Ground-state bootstrap of a triangle of double wells with a tail

On the whole of ℝ⁴, with ħ = 1, H = ½(p_x² + p_y² + p_z² + p_w²) + V and
  V = −2(x² + y² + z² + w²) + 0.5(x⁴ + y⁴ + z⁴ + w⁴) + 0.5(x²y² + x²z² + y²z² + z²w²).
Bound the ground energy E₀ on both sides.

Bounds, including derived ones, are rounded outwards (lower ones down, upper ones up). Widths and growth factors come from the printed numbers.

Expanded, V = 0.5x⁴ + 0.5x²y² + 0.5x²z² + 0.5y⁴ + 0.5y²z² + 0.5z⁴ + 0.5z²w² + 0.5w⁴ − 2x² − 2y² − 2z² − 2w². The ground state is invariant under w → −w, z → −z, y → −y, x → −x and (x, y) → (y, x). The partial derivatives of V are
  V_x = 2x³ + xy² + xz² − 4x
  V_y = x²y + 2y³ + yz² − 4y
  V_z = x²z + y²z + 2z³ + zw² − 4z
  V_w = z²w + 2w³ − 4w
Stationarity, ⟨[H, O]⟩ = 0, gives
  O = xp_x: ⟨p_x²⟩ = 2⟨x⁴⟩ + ⟨x²y²⟩ + ⟨x²z²⟩ − 4⟨x²⟩
  O = zp_z: ⟨p_z²⟩ = ⟨x²z²⟩ + ⟨y²z²⟩ + 2⟨z⁴⟩ + ⟨z²w²⟩ − 4⟨z²⟩
  O = wp_w: ⟨p_w²⟩ = ⟨z²w²⟩ + 2⟨w⁴⟩ − 4⟨w²⟩
So E₀ = ⟨ε⟩, with ε = 1.5x⁴ + 1.5x²y² + 1.5x²z² + 1.5y⁴ + 1.5y²z² + 1.5z⁴ + 1.5z²w² + 1.5w⁴ − 4x² − 4y² − 4z² − 4w².

Every state has ⟨O†O⟩ ≥ 0, and the ground state also has ⟨O†[H, O]⟩ ≥ 0, as O cannot lower its energy. For O = ∂_x + W, with a polynomial W, these are ⟨P⟩ ≥ 0 and ⟨N⟩ ≥ 0, where
  P = xV_x + W² − W_x, N = ½V_xx − 2WV_x + 0.5|∇W|², and likewise in the other variables.

From below:
  O = ∂_x + 0.4x: P₁ = 2x⁴ + x²y² + x²z² − 3.84x² − 0.4
  O = ∂_y + 0.4y: P₂ = x²y² + 2y⁴ + y²z² − 3.84y² − 0.4
  O = ∂_z + 1.1z: P₃ = x²z² + y²z² + 2z⁴ + z²w² − 2.79z² − 1.1
  O = ∂_w + 0.3w: P₄ = z²w² + 2w⁴ − 3.91w² − 0.3
  ε − 0.5P₁ − 0.5P₂ − 0.5P₃ − 0.5P₄ = 0.5x⁴ + 0.5x²y² + 0.5x²z² + 0.5y⁴ + 0.5y²z² + 0.5z⁴ + 0.5z²w² + 0.5w⁴ − 2.08x² − 2.08y² − 2.605z² − 2.045w² + 1.1
This equals −4 + vᵀGv, where the positive pivots of G's Gaussian elimination show that it is a sum of squares:
  v = (w², z², y², x², 1), G = [0.5, 0.25, 0, 0, −1.0225; 0.25, 0.5, 0.25, 0.25, −1.3025; 0, 0.25, 0.5, 0.25, −1.04; 0, 0.25, 0.25, 0.5, −1.04; −1.0225, −1.3025, −1.04, −1.04, 5.1], pivots ≈ 0.50, 0.38, 0.33, 0.31, 0.079
Hence E₀ ≥ −4.

From above:
  O = ∂_x + 1.5x: N₅ = −6x⁴ − 3x²y² − 3x²z² + 15x² + 0.5y² + 0.5z² − 0.875
  O = ∂_y + 1.5y: N₆ = −3x²y² − 6y⁴ − 3y²z² + 0.5x² + 15y² + 0.5z² − 0.875
  O = ∂_z + 1.9z: N₇ = −3.8x²z² − 3.8y²z² − 7.6z⁴ − 3.8z²w² + 0.5x² + 0.5y² + 18.2z² + 0.5w² − 0.195
  O = ∂_w + 1.2w: N₈ = −2.4z²w² − 4.8w⁴ + 0.5z² + 12.6w² − 1.28
  −ε − 0.25N₅ − 0.25N₆ − 0.2N₇ − 0.32N₈ = 0.01x²z² + 0.01y²z² + 0.02z⁴ + 0.028z²w² + 0.036w⁴ + 0.025x² + 0.025y² − 0.05z² − 0.132w² + 0.8861
This equals 0.74 + 0.025x² + 0.025y² + 0.01x²z² + 0.01y²z² + vᵀGv:
  v = (w², z², 1), G = [0.036, 0.014, −0.066; 0.014, 0.02, −0.025; −0.066, −0.025, 0.1461], pivots ≈ 0.036, 0.015, 0.025
Hence E₀ ≤ −0.74.

Give weight 1 to x, y, z and w and weight 2 to each momentum. Both conditions, for all O up to a total weight, and stationarity, for products of two such O, form a semidefinite program in the moments. Its least and greatest ⟨H⟩ bound E₀, and its duals are checked exactly. The width between the bounds is relative to the zero-point energy, E₀ − min V ≈ 2.98.

constraints | free moments | lower | upper | width | seconds
⟨V⟩ with position moments only | 10 | −4.6667 | none | — | 0.07
weight 2, without ⟨O†[H, O]⟩ ≥ 0 | 10 | −3.93 | none | — | 0.1
weight 2 (19 operators) | 10 | −3.93 | −0.88 | 1.0 | 0.1
weight 3 (55 operators) | 27 | −1.86 | −0.89 | 0.33 | 0.6
weight 4 (140 operators) | 60 | −1.6954 | −1.38 | 0.11 | 2
weight 5 (316 operators) | 127 | −1.69124 | −1.659 | 0.011 | 13
weight 6 (660 operators) | 245 | −1.691081 | −1.69036 | 2.4×10⁻⁴ | 180

Trial states give E₀ ≤ −1.624 (Hartree product) and E₀ ≤ −1.691056 (26 oscillator states a variable). The bootstrap's upper bound passes the first at weight 5.

With constraints left out at weight 4, each bound's distance from the opposite end of the best interval, [−1.691081, −1.691056], grows by the factor in brackets:

restriction | lower | upper
no product of two momenta | −1.721 (×6.9) | −1.33 (×1.2)
⟨O†O⟩ only to weight 3 | −1.84 (×34) | −1.30 (×1.3)
no O of weight 4 acts on x or y | −1.768 (×18) | −1.10 (×1.9)
no O of weight 4 acts on z | −1.725 (×7.8) | −1.24 (×1.5)
no O of weight 4 acts on w | −1.776 (×20) | −1.18 (×1.6)

The same constraints bound other means. The further columns are uncertified.

mean of | certified at weight 4 | a loose optimum at weight 2, without ⟨O†[H, O]⟩ ≥ 0 | Hartree product state
x² | [0.74, 0.90] | 1.235 | 0.79
z² | [0.45, 0.61] | 0.46 | 0.49
w² | [0.92, 1.34] | 1.81 | 1.11
x²y² | [0.47, 0.69] | 1.53 | 0.62
z²w² | [0.41, 0.61] | 0.83 | 0.54
y²w² | [0.68, 1.23] | 2.24 | 0.88
x⁴ | [1.26, 1.61] | 1.526 | 1.31
p_x² | [0.44, 0.68] | 0.20 | 0.48

The loose optimum has ⟨x⁴⟩/⟨x²⟩² = 1.00, as if |x| took a single value, while the true ratio is in [1.5, 3.0]. The variance of w is at least 0.92, so the dipole sum rule makes its polarizability at least 4 × 0.92² ≥ 3.385. The harmonic approximation min V + ½Σω, with min V ≈ −4.667 and ω ≈ 0.82, 1.63, 2.83, 2.83, gives −0.612, which is provably too high.